Diffusion coefficient of a generalized exclusion process with up to 2 particles a site

Each site of an infinite chain holds 0 to 2 particles. Strings of adjacent sites change at these rates:
10 ⇌ 01: 4 both ways
11 ⇌ 02: 4 forward, 2 back
20 ⇌ 11: 2 forward, 4 back
21 ⇌ 12: 3 both ways
In equilibrium the sites are independent, and 0, 1, 2 have probabilities 1/11, 2/11, 8/11. Particles are conserved, so there is no gap: if nothing else is conserved, hydrodynamics predicts that a wave of small wave number k relaxes at the rate Dk². Bound the Green–Kubo coefficient D.

Bounds are rounded outwards (lower ones down, upper ones up). Percentages come from the printed bounds, and the one after “at least” is rounded down.

The density is 18/11, and the particle number's variance per site is χ = 50/121. By the Varadhan–Spohn formula, Dχ is the infimum of ΣPc(d + δG)². The sum is over the forward moves, of probability P, rate c and particle displacement d, and δG is the change in any weighted count G of local patterns. G = 0 gives Dχ ≤ (2/121)(4) + (4/121)(4) + (8/121)(2) + (16/121)(3) = 8/11, so D ≤ 44/25.

Upper bounds. Let N count a pattern, with * for any site. Scaling one count optimally removes b²/A, where b = ΣPc·d·δG and A = ΣPc·δG². For G = N(12) − N(21), the flux Pc, in units of 1/14641, splits by (d, δG) as (1, −1): 960, (1, 0): 7528, (1, 1): 1600, (1, 2): 560. The distinct gains from a pattern of up to 3 sites that contains no 0, alone or less its mirror image:
G | b | A | D ≤
N(12) | 80/1331 | 0.3705 | 1.737
N(112) | 160/14641 | 0.3288 | 1.760
N(122) | 640/14641 | 0.2842 | 1.744
N(12) − N(21) | 160/1331 | 0.3278 | 1.654
N(112) − N(211) | 320/14641 | 0.09071 | 1.748
N(122) − N(221) | 0.08743 | 0.2926 | 1.697
Together, N(12) − N(21) and N(122) − N(221) have A = [[4800/14641,29952/161051], [29952/161051,518400/1771561]] and b = (160/1331, 0.08743). The weights −A⁻¹b = (−0.308, −0.103) remove b·A⁻¹b, and give D ≤ 1.649.

Lower bounds. Take other reversible rates a, of either sign, on the same moves, such that forward minus backward rates in a window equal h(window less its last site) − h(window less its first). Then ΣPa·δG = 0 for every G, and Cauchy–Schwarz gives Dχ ≥ (ΣPad)²/Σ(Pa²/c).
With each rule padded to 2 sites, take a = −1 for 10→01, 12 for 11→02, 6 for 20→11, 7 for 21→12. Then h = −[1] + 6[2], where brackets test a pattern. So Dχ ≥ (206/121)²/(3299/726), and D ≥ 1.543.
With each rule padded to 4 sites, take a = 1 for 0100→0010, 4 for 0101→0011, 1 for 0102→0012, 4 for 1100→1010, 7 for 1101→1011, 4 for 1102→1012, 1 for 2100→2010, 4 for 2101→2011, 1 for 2102→2012, 6 for 0110→0020, 6 for 0111→0021, 8 for 0112→0022, 6 for 1110→1020, 6 for 1111→1021, 8 for 1112→1022, 4 for 2110→2020, 4 for 2111→2021, 6 for 2112→2022, 3 for 0200→0110, 3 for 0201→0111, 2 for 0202→0112, 3 for 1200→1110, 3 for 1201→1111, 2 for 1202→1112, 4 for 2200→2110, 4 for 2201→2111, 3 for 2202→2112, 2 for 0210→0120, 3 for 0211→0121, 3 for 0212→0122, 3 for 1210→1120, 4 for 1211→1121, 4 for 1212→1122, 3 for 2210→2120, 4 for 2211→2121, 4 for 2212→2122. Then h = [*1*] + 3[*11] + 3[*2*] + [*22] − 3[1*1] + 3[11*] − 4[112] + 4[121] + [2*2] − 4[211] − 2[212] + [22*] − 2[222]. So Dχ ≥ (1246/1331)²/(114223/87846), and D ≥ 1.631.

Optimizing over all patterns, or all such rates, within a window:
sites | independent choices of a | D ≥ | D ≤ | seconds
2 | 2 | 1.543 | 1.654 | <0.01
3 | 2 | 1.543 | 1.6470 | 0.01
4 | 8 | 1.632 | 1.6459 | 0.08
5 | 16 | 1.634 | 1.6457 | 1
6 | 54 | 1.6429 | – | 0.6

So 1.6429 ≤ D ≤ 1.6457, a width of 0.17% of the upper bound. The uncorrelated estimate G = 0 is too high by at least 6.9%. With the same rates at other densities (a on 5 sites, G on 4):
density | bound from G = 0 | D ≥ | D ≤
34/107 | 2.112 | 1.983 | 2.001
22/23 | 1.662 | 1.436 | 1.471
150/79 | 2.215 | 2.182 | 2.185
1314/667 | 2.639 | 2.632 | 2.634